13 spin-polarized electrons on Haldane's sphere at 2l = 24 with V₁ and V₃ repulsion

N = 13 spin-polarized electrons share the 25 orbitals of one Landau level on a sphere, a finite shell with l = 12. That is the value 2l = 2 N − 2 of the composite-fermion liquid ν = 1/2 state. With n_m the number of pairs of angular momentum 2l − m (m odd), and Haldane's pseudopotentials V_m as coefficients,
H = n₁ + 0.5 n₃.
Bound the ground-state energy E.

Bounds are rounded outwards (lower ones down, upper ones up), and the certificate's constant down. Gaps come from the printed numbers.

The 12 numbers n_m ≥ 0 sum to 78. Spread evenly over the pair states they give 17.81, the mean energy of all 5,200,300 states. The occupations 0011111110000000011111100 of the L_z orbitals give E ≤ 14.38. An unrestricted determinant (0.2 s) gives E ≤ 14.18. The best vector in 110,780 occupation states (19 s) gives E ≤ 13.31. Gaps to the best upper bound are given as shares of the 4.50 gained below that mean.

Minimizing ⟨H⟩ over mean n_m, under conditions that every state obeys, bounds E from below. The rank-k density multipole has the square G_k = 13 + 2 Σ R_k(m) n_m ≥ 0, where the 6j symbol in R_k(m) = 25(−1)^m{12 12 24−m; 12 12 k} makes it a polynomial in x = (24 − m)(25 − m)/312 − 1: R₁ = x, R₂ = (312 x² + x − 104)/207. The twelve holes form h_m = n_m − (1/25) w_m ≥ 0 pairs in a channel of w_m states, so n₁ ≥ 47/25, n₃ ≥ 43/25, n₅ ≥ 39/25 and so on.
The G_k with k ≤ 2 leave the bound at the trivial 0.
With G₁, …, G₃ alone, the minimum 8.14 has n₁ ≈ 8.15, n₅ ≈ 39.41, n₁₃ ≈ 2.30 and n₁₅ ≈ 28.15, where R₃ ≈ 0, −0.312, 0.391, 0.173 and G₁ = G₂ = G₃ = 0. Dually, with rounded multipliers, every V_m ≥ 0.2423 + 0.6586 R₁ + 0.6386 R₂ + 0.3576 R₃, and Σ R_k n_m ≥ −6.5, so E ≥ 78·0.2423 − 6.5·1.6548 ≥ 8.14.
With G₁, …, G₄ alone, the minimum 8.23 has n₁ ≈ 8.23, n₅ ≈ 39.07, n₁₃ ≈ 5.03, n₁₅ ≈ 25.01 and n₂₃ ≈ 0.653, where R₄ ≈ −0.298, 0.194, −0.388, −0.410, 0.936 and G₁ = G₂ = G₃ = G₄ = 0. Dually, again with rounded multipliers, every V_m ≥ 0.2610 + 0.6517 R₁ + 0.6901 R₂ + 0.4122 R₃ + 0.1131 R₄, so E ≥ 78·0.2610 − 6.5·1.8671 ≥ 8.22.
With G₁, …, G₈ alone, the minimum 10.03 has n₁ ≈ 7.55, n₃ ≈ 4.96, n₅ ≈ 30.17, n₉ ≈ 7.38, n₁₁ ≈ 5.00, n₁₅ ≈ 12.27 and n₁₇ ≈ 10.68, where R₈ ≈ −0.265, 0.046, −0.200, −0.041, −0.287, 0.321, −0.084 and G₁ = G₂ = G₃ = G₆ = G₇ = G₈ = 0.
Each row gives the bound, and the multipole that its minimum violates most, both from unrounded n_m.
conditions | E ≥ | gap | worst multipole | time
G_k, k ≤ 2 | 0.00 | 296% | G₃ = −60 | <1 ms
G_k, k ≤ 3 | 8.14 | 115% | G₇ = −26 | <1 ms
G_k, k ≤ 4 | 8.23 | 113% | G₇ = −28 | 1 ms
G_k, k ≤ 5 | 8.23 | 113% | G₇ = −28 | 1 ms
G_k, k ≤ 6 | 8.23 | 113% | G₇ = −28 | 1 ms
G_k, k ≤ 8 | 10.03 | 73% | G₁₄ = −8.2 | 2 ms
G_k, k ≤ 10 | 10.03 | 73% | G₁₄ = −8.2 | 4 ms
G_k, k ≤ 12 | 10.04 | 73% | G₁₄ = −8.3 | 4 ms
G_k, k ≤ 16 | 10.65 | 59% | G₁₈ = −0.90 | 4 ms
G_k, k ≤ 20 | 10.66 | 59% | all ≥ 0 | 9 ms
all G_k, holes | 10.66 | 59% | all ≥ 0 | 10 ms

A rounded certificate for the full linear program subtracts
0.3548 G₁ + 0.3048 G₂ + 0.1236 G₃ + 0.0492 G₆ + 0.0599 G₇ + 0.0266 G₈ + 0.0046 G₁₂ + 0.0473 G₁₃ + 0.0783 G₁₄ + 0.0359 G₁₅ + 0.0138 G₁₈
from H, leaving the constant −14.2844 and pair energies ≥ 0.3198. So E ≥ 78·0.3198 − 14.2844 ≥ 10.66. The best trial state's excess of 2.65 over that sits, by unrounded values, in G₇ (16%), G₁₄ (15%), G₂ (14%), G₃ (13%), G₆ (13%) and G₁₃ (11%), with the other 18% in smaller terms.

For cubic O, O†O + OO† has no three-body part, so it constrains the n_m too. Its positivity for O = a†a†a† (T1: 31 blocks up to 4×4, 70 ms) gives 12.27 (gap 23%). Adding O = a†a†a (T2: 35 blocks up to 12×12, 0.2 s) gives 12.62 (gap 15%). In all, 12.62 ≤ E ≤ 13.31, with the lower bound from the run with T2, whose own certificate isn't printed.

The mean n_m for m ≤ 19 at each optimum, and the structure factor from all the unrounded n_m (uncertified):
m | x | spread evenly | linear program | + T1, T2 | best trial
1 | 0.77 | 12.22 | 9.40 | 9.16 | 8.74
3 | 0.48 | 11.18 | 2.55 | 6.93 | 9.13
5 | 0.22 | 10.14 | 25.03 | 17.01 | 13.47
7 | −0.02 | 9.10 | 5.80 | 9.68 | 11.50
9 | −0.23 | 8.06 | 11.08 | 8.74 | 8.56
11 | −0.42 | 7.02 | 4.08 | 6.43 | 6.63
13 | −0.58 | 5.98 | 1.16 | 4.38 | 4.90
15 | −0.71 | 4.94 | 8.69 | 4.64 | 4.04
17 | −0.82 | 3.90 | 2.77 | 4.38 | 3.92
19 | −0.90 | 2.86 | 4.40 | 3.11 | 3.50
G_k/13 for k = 1, …, 12, linear program: 0, 0, 0, 1.57, 1.45, 0, 0, 0, 0.80, 1.75, 1.85, 0.
+ T1, T2: 0.005, 0.08, 0.20, 1.32, 0.90, 0.44, 0.26, 0.42, 0.74, 1.15, 0.86, 0.54.
Best trial: 0.00, 0.09, 0.22, 1.27, 0.72, 0.54, 0.53, 0.58, 0.74, 0.73, 0.65, 0.58.

With the same H and other fluxes:
2l | E ≥ | E ≤
22 | 14.54 | 15.23
23 | 13.54 | 14.26
24 | 12.62 | 13.31
25 | 11.74 | 12.52
The cusp E(23) + E(25) − 2E(24) lies between −1.34 and 1.54, which leaves its sign open.